H in a harmonic well: a lower bound from the local energy, built term by term

An electron moves at distance r from a charge 1 fixed at the origin, and at distance ρ from the z axis. A harmonic trap centred on the origin has frequency 0.6 along z and 0 across. E is the ground-state energy. In atomic units
  H = −∇²/2 + V, with V = 9z²/50 − 1/r.
A large variational calculation gives E ≈ −0.381822 (computed), and the continuum starts at 0.3. The task is to prove a lower bound without a basis set.

The configurations are 0 ≤ ρ ≤ r, and V = −1/r + 9r²/50 − 9ρ²/50. The lowest state is unique and has no nodes, so it is a function of r and ρ. With Δ = ∇²,
  |∇r|² = 1, |∇ρ|² = 1, ∇r·∇ρ = ρ/r, Δr = 2/r, Δρ = 1/ρ.

The local energy of φ = exp(−S) is
  W = Hφ/φ = V + ΔS/2 − |∇S|²/2.
For any state ψ of this form, integration by parts gives ⟨ψ|H − W|ψ⟩ = ∫|∇ψ − ψ∇φ/φ|²/2 ≥ 0, so E ≥ inf W (Barta's inequality). Here S must be finite inside the region. It may have cusps, but no kink across a surface, which would add a delta function to W. W is concave in the coefficients of S, so optimizing them is a convex problem with one constraint for each configuration, and only a few constraints are active. Adding a multiple of f to S changes W at the rate Δf/2 − ∇S·∇f. It can raise the best bound by at most its coefficient times the sum of these rates, weighted by the active constraints' Lagrange multipliers. Limits are for ε → 0⁺. Where W diverges, the constraint is that its leading coefficient is not negative, and the rates are those of that coefficient. The rates use the printed coefficients. Multipliers and optimized values are only computed. The multipliers add up to 1, apart from those where W diverges, and negligible ones are left out. “Proved” means that W ≥ the bound, with its denominators cleared, was verified rigorously for all configurations by Bernstein subdivision. Proved bounds are rounded down, and the gaps and their percentages come from the bounds and E as printed.

Start with S = αr, for which
  W = (α − 1)/r − α²/2 + 9r²/50 − 9ρ²/50.
With α = 1, E ≥ −0.5 is proved, which leaves a gap of 0.12 to the computed E.
At the optimum, the active constraint is:
  (1) r = 1, ρ = 1 (perpendicular to the axis): W = −α²/2 + α − 1, multiplier 1
Constraint (1) lies on r = ρ, where
  W = (α − 1)/ρ − α²/2.

Each new term comes from a scan of simple ones, with constants sized from the variational wave function. Every candidate in turn is added, with all the coefficients roughly optimized, and one is picked by how much of the gap it closes, with a penalty for a long Δf. The other candidates shown are sampled afterwards, favouring those that gain, but leaving out any that beat it or nearly tie. Pairs of the candidates shown are tried too, though some may be skipped. A pair is kept only if it looks clearly better than those tried that include the term picked and have no tiny coefficient. The search also tries dropping a term that it added earlier, or changing any constant in it. These tries are reported only when they are adopted.

Round 1. About 70 candidates are tried for a term βf, including these:
  f = ρ²/(3 + r), Δf = 4/(3 + r) − 6ρ²/(r(3 + r)²) + 2ρ²/(3 + r)³.
  f = ρ⁴/(0.5 + r)², Δf = 16ρ²/(0.5 + r)² − 20ρ⁴/(r(0.5 + r)³) + 6ρ⁴/(0.5 + r)⁴. It makes ε²W → −2β² at r = 1/ε, ρ = 1/ε, so β = 0.
  f = r(r² − ρ²)/(1 + r), Δf = 2(4r² − 3ρ² + 4r³ − 2rρ² + r⁴)/(r(1 + r)³).
  f = ρ³/(1 + r), Δf = 9ρ/(1 + r) − 8ρ³/(r(1 + r)²) + 2ρ³/(1 + r)³. It makes ε²W → −2β² at r = 1/ε, ρ = 1/ε, so β = 0.
  f = ρ²/(3 + ρ), Δf = 4/(3 + ρ) − 5ρ/(3 + ρ)² + 2ρ²/(3 + ρ)³.
  f = ρ⁴/(3 + r)², Δf = 16ρ²/(3 + r)² − 20ρ⁴/(r(3 + r)³) + 6ρ⁴/(3 + r)⁴. It makes ε²W → −2β² at r = 1/ε, ρ = 1/ε, so β = 0.
The rates are left out, because not all their weighted sums are reliable.
With all the coefficients optimized again:
  f | best β | bound
  ρ²/(3 + r) | −0.20 | −0.479
  r(r² − ρ²)/(1 + r) | 0.19 | −0.405
  ρ²/(3 + ρ) | −0.16 | −0.488
Keep r(r² − ρ²)/(1 + r), so that S = αr + βr(r² − ρ²)/(1 + r).
With β = 0.194 and α = 1.04, E ≥ −0.405 is proved, which leaves a gap of 0.023.
At the optimum, the active constraints are:
  (1) r = 0.82, ρ = 0.82 (perpendicular to the axis): W = −α²/2 + 50α/41 + 41β/91 − 50/41, multiplier 0.81
  (2) r = 1.5, ρ = 0 (along the axis): multiplier 0.19
Constraint (2) lies on ρ = 0, where
  W = (α − 1)/r + 9r²/50 + 4βr/(1 + r) − 4βr²/(1 + r)² + βr³/(1 + r)³ − (α + 3βr²/(1 + r) − βr³/(1 + r)²)²/2.

Round 2. About 70 candidates are tried for a term γf, including these:
  f = rρ²/(0.5 + r), Δf = 4r/(0.5 + r) + 6ρ²/(r(0.5 + r)) − 8ρ²/(0.5 + r)² + 2rρ²/(0.5 + r)³. It makes ε²W → −2γ² at r = 1/ε, ρ = 1/ε, so γ = 0.
  f = ln(1 + r), Δf = 2/(r(1 + r)) − 1/(1 + r)².
  f = ρ²/(3 + r).
  f = ρ⁴/(1 + r)², Δf = 16ρ²/(1 + r)² − 20ρ⁴/(r(1 + r)³) + 6ρ⁴/(1 + r)⁴. It makes ε²W → −2γ² at r = 1/ε, ρ = 1/ε, so γ = 0.
  f = (r² − ρ²)²/r², Δf = −2 + 16ρ²/r² − 14ρ⁴/r⁴.
  f = ρ⁴/(0.5 + r)⁴, Δf = 16ρ²/(0.5 + r)⁴ − 40ρ⁴/(r(0.5 + r)⁵) + 20ρ⁴/(0.5 + r)⁶.
  f = ln(3 + r), Δf = 2/(r(3 + r)) − 1/(3 + r)².
With all the coefficients optimized again:
  f | rates at (1), (2) | weighted sum | best γ | bound
  ln(1 + r) | −0.052, −0.40 | −0.12 | −0.075 | −0.3960
  ρ²/(3 + r) | −0.032, 0.44 | 0.058 | 0.088 | −0.4024
  (r² − ρ²)²/r² | 0, −5.4 | −1.0 | −0.0060 | −0.4003
  ρ⁴/(0.5 + r)⁴ | −0.41, 0 | −0.33 | −0.020 | −0.3989
  ln(3 + r) | 0.013, −0.20 | −0.027 | −0.20 | −0.3995
Keep ln(1 + r), so that S = αr + βr(r² − ρ²)/(1 + r) + γ ln(1 + r).
With γ = −0.075, β = 0.19 and α = 1.075, E ≥ −0.3964 is proved, which leaves a gap of 0.015.
At the optimum, the active constraints are:
  (1) r = 1, ρ = 1 (perpendicular to the axis): W = −α²/2 − αγ/2 − γ²/8 + α + β/2 + 3γ/8 − 1, multiplier 0.8
  (2) r = 1.52, ρ = 0 (along the axis): multiplier 0.2
  (3) r = ε, ρ = 0 (at the origin, along the axis): εW → α + γ − 1, multiplier 0.2

Round 3. About 60 candidates are tried for a term δf, including these:
  f = ln(1 + r²), Δf = 6/(1 + r²) − 4r²/(1 + r²)².
  f = rρ²/(1 + r), Δf = 4r/(1 + r) + 6ρ²/(r(1 + r)) − 8ρ²/(1 + r)² + 2rρ²/(1 + r)³. It makes ε²W → −2δ² at r = 1/ε, ρ = 1/ε, so δ = 0.
  f = ρ²/(0.5 + r)², Δf = 4/(0.5 + r)² − 12ρ²/(r(0.5 + r)³) + 6ρ²/(0.5 + r)⁴.
  f = ρ⁴/(0.5 + r)³, Δf = 16ρ²/(0.5 + r)³ − 30ρ⁴/(r(0.5 + r)⁴) + 12ρ⁴/(0.5 + r)⁵.
  f = (r² − ρ²)²/r².
With all the coefficients optimized again:
  f | rates at (1), (2), (3) | weighted sum | best δ | bound
  ln(1 + r²) | −0.038, −0.86, 0 | −0.20 | −0.0025 | −0.3955
  ρ²/(0.5 + r)² | −0.60, 0.49, 0 | −0.38 | −0.016 | −0.3926
  ρ⁴/(0.5 + r)³ | −0.42, 0, 0 | −0.34 | −0.0078 | −0.3934
  (r² − ρ²)²/r² | 0, −5.4, 0 | −1.1 | −0.0027 | −0.3932
Keep ρ²/(0.5 + r)², so that S = αr + βr(r² − ρ²)/(1 + r) + γ ln(1 + r) + δρ²/(0.5 + r)².
With δ = −0.016, γ = −0.05, β = 0.1847 and α = 1.059, E ≥ −0.3927 is proved, which leaves a gap of 0.011.
At the optimum, the active constraints are:
  (1) r = 1.13, ρ = 1.13 (perpendicular to the axis): multiplier 0.677
  (2) r = 1.32, ρ = 0.03 (at 1° to the axis): multiplier 0.28
  (3) r = 0.13, ρ = 0 (along the axis): multiplier 0.04
  (4) r = 0.2, ρ = 0.2 (perpendicular to the axis): multiplier 0.003

Round 4. About 60 candidates are tried for a term ηf, including these:
  f = ρ²/(0.5 + r), Δf = 4/(0.5 + r) − 6ρ²/(r(0.5 + r)²) + 2ρ²/(0.5 + r)³.
  f = ρ⁴/(0.5 + r)⁴.
  f = r²/(2 + r²), Δf = −4(r² − 6)/(2 + r²)³.
  f = ρ²/(3 + r).
  f = ρ²/(3 + ρ).
With all the coefficients optimized again:
  f | rates at (1), (2), (3), (4) | weighted sum | best η | bound
  ρ²/(0.5 + r) | −0.69, 1.1, 3.2, 1.3 | −0.027 | no gain (meaning under about 1% of what is left to gain)
  ρ⁴/(0.5 + r)⁴ | −0.45, 0.00066, 0, 0.42 | −0.30 | −0.0069 | −0.3909
  r²/(2 + r²) | −0.17, −0.36, 1.3, 1.2 | −0.16 | −0.0097 | −0.3915
  ρ²/(3 + r) | −0.18, 0.46, 0.64, 0.45 | 0.034 | 0.046 | −0.3918
  ρ²/(3 + ρ) | −0.15, 0.65, 0.67, 0.46 | 0.11 | 0.077 | −0.3896
Keep ρ²/(3 + ρ), so that S = αr + βr(r² − ρ²)/(1 + r) + γ ln(1 + r) + δρ²/(0.5 + r)² + ηρ²/(3 + ρ).
With η = 0.08, δ = −0.03, γ = 0.05, β = 0.211 and α = 0.982, E ≥ −0.3899 is proved, which leaves a gap of 0.0081.
At the optimum, the active constraints are:
  (1) r = 1.1, ρ = 1.1 (perpendicular to the axis): multiplier 0.64
  (2) r = 1.56, ρ = 0.86 (at 33° to the axis): multiplier 0.29
  (3) r = 0.2, ρ = 0.035 (at 10° to the axis): multiplier 0.07

Round 5. The term ln(1 + r) now adds little, as the others alone can reach −0.3899.
Drop it, so that S = αr + βr(r² − ρ²)/(1 + r) + δρ²/(0.5 + r)² + ηρ²/(3 + ρ).
With η = 0.05, δ = −0.022, β = 0.203 and α = 1.0171, E ≥ −0.39 is proved, which leaves a gap of 0.0082.
At the optimum, the active constraints are:
  (1) r = 1.16, ρ = 1.16 (perpendicular to the axis): multiplier 0.67
  (2) r = 1.51, ρ = 0.67 (at 26° to the axis): multiplier 0.27
  (3) r = 0.16, ρ = 0.03 (at 11° to the axis): multiplier 0.06

Round 6. About 60 candidates are tried for a term γf, including these:
  f = r(r² − ρ²)/(3 + r), Δf = 8r/(3 + r) − 6ρ²/(r(3 + r)) − 8r²/(3 + r)² + 8ρ²/(3 + r)² + 2r³/(3 + r)³ − 2rρ²/(3 + r)³.
  f = ρ²/(3 + r)², Δf = 4/(3 + r)² − 12ρ²/(r(3 + r)³) + 6ρ²/(3 + r)⁴.
  f = ln(1 + r²).
  f = ρ⁴/r², Δf = 16ρ²/r² − 14ρ⁴/r⁴. It makes ε²W → −2γ² at r = 1/ε, ρ = 1/ε, so on its own it needs γ = 0.
  f = rρ²/(1 + r). It makes ε²W → −2γ² at r = 1/ε, ρ = 1/ε, so on its own it needs γ = 0.
  f = ρ²/(r(0.5 + r)), Δf = 4/(r(0.5 + r)) − 4ρ²/(r³(0.5 + r)) − 4ρ²/(r²(0.5 + r)²) + 2ρ²/(r(0.5 + r)³).
  f = ρ²/r, Δf = 4/r − 4ρ²/r³.
With all the coefficients optimized again:
  f | rates at (1), (2), (3) | weighted sum | best γ | bound
  r(r² − ρ²)/(3 + r) | 0.279, −0.736, 0.164 | −0.0020 | no gain
  ρ²/(3 + r)² | −0.068, 0.063, 0.20 | −0.017 | −0.077 | −0.3889
  ln(1 + r²) | −0.23, −0.78, 2.6 | −0.21 | −0.0081 | −0.3888
  ρ²/(r(0.5 + r)) | −0.66, 0.49, 18 | 0.77 | 0.0012 | −0.3895
  ρ²/r | −1.0, 0.90, 12 | 0.29 | 0.0022 | −0.3896
Some of their pairs, including the one that looked best, as γf + ζg:
  f | g | best γ, ζ | bound
  r(r² − ρ²)/(3 + r) | ln(1 + r²) | 0.042, −0.013 | −0.3884
  r(r² − ρ²)/(3 + r) | ρ²/(3 + r)² | 0.14, −0.31 | −0.3868
  ln(1 + r²) | ρ²/r | −0.0083, 0.0038 | −0.3884
  ρ⁴/r² | rρ²/(1 + r) | −0.0010, 0.0010 | −0.3893
Keep r(r² − ρ²)/(3 + r) and ρ²/(3 + r)², so that S = αr + βr(r² − ρ²)/(1 + r) + δρ²/(0.5 + r)² + ηρ²/(3 + ρ) + γr(r² − ρ²)/(3 + r) + ζρ²/(3 + r)².
With ζ = −0.3, γ = 0.14, η = 0.08, δ = −0.0223, β = 0.1134 and α = 1.0329, E ≥ −0.387 is proved, which leaves a gap of 0.0052.

In all, S = 1.0329r + 0.1134r(r² − ρ²)/(1 + r) − 0.0223ρ²/(0.5 + r)² + 0.08ρ²/(3 + ρ) + 0.14r(r² − ρ²)/(3 + r) − 0.3ρ²/(3 + r)²
gives E ≥ −0.387. The gap is 4.4% of the first one, and 0.76% of the binding energy. Optimized, all the terms give −0.3868, and leaving out one that was added earlier would give:
  without r(r² − ρ²)/(1 + r): −0.3935
  without ρ²/(0.5 + r)²: −0.3955
  without ρ²/(3 + ρ): −0.3934
  without r(r² − ρ²)/(3 + r): −0.3889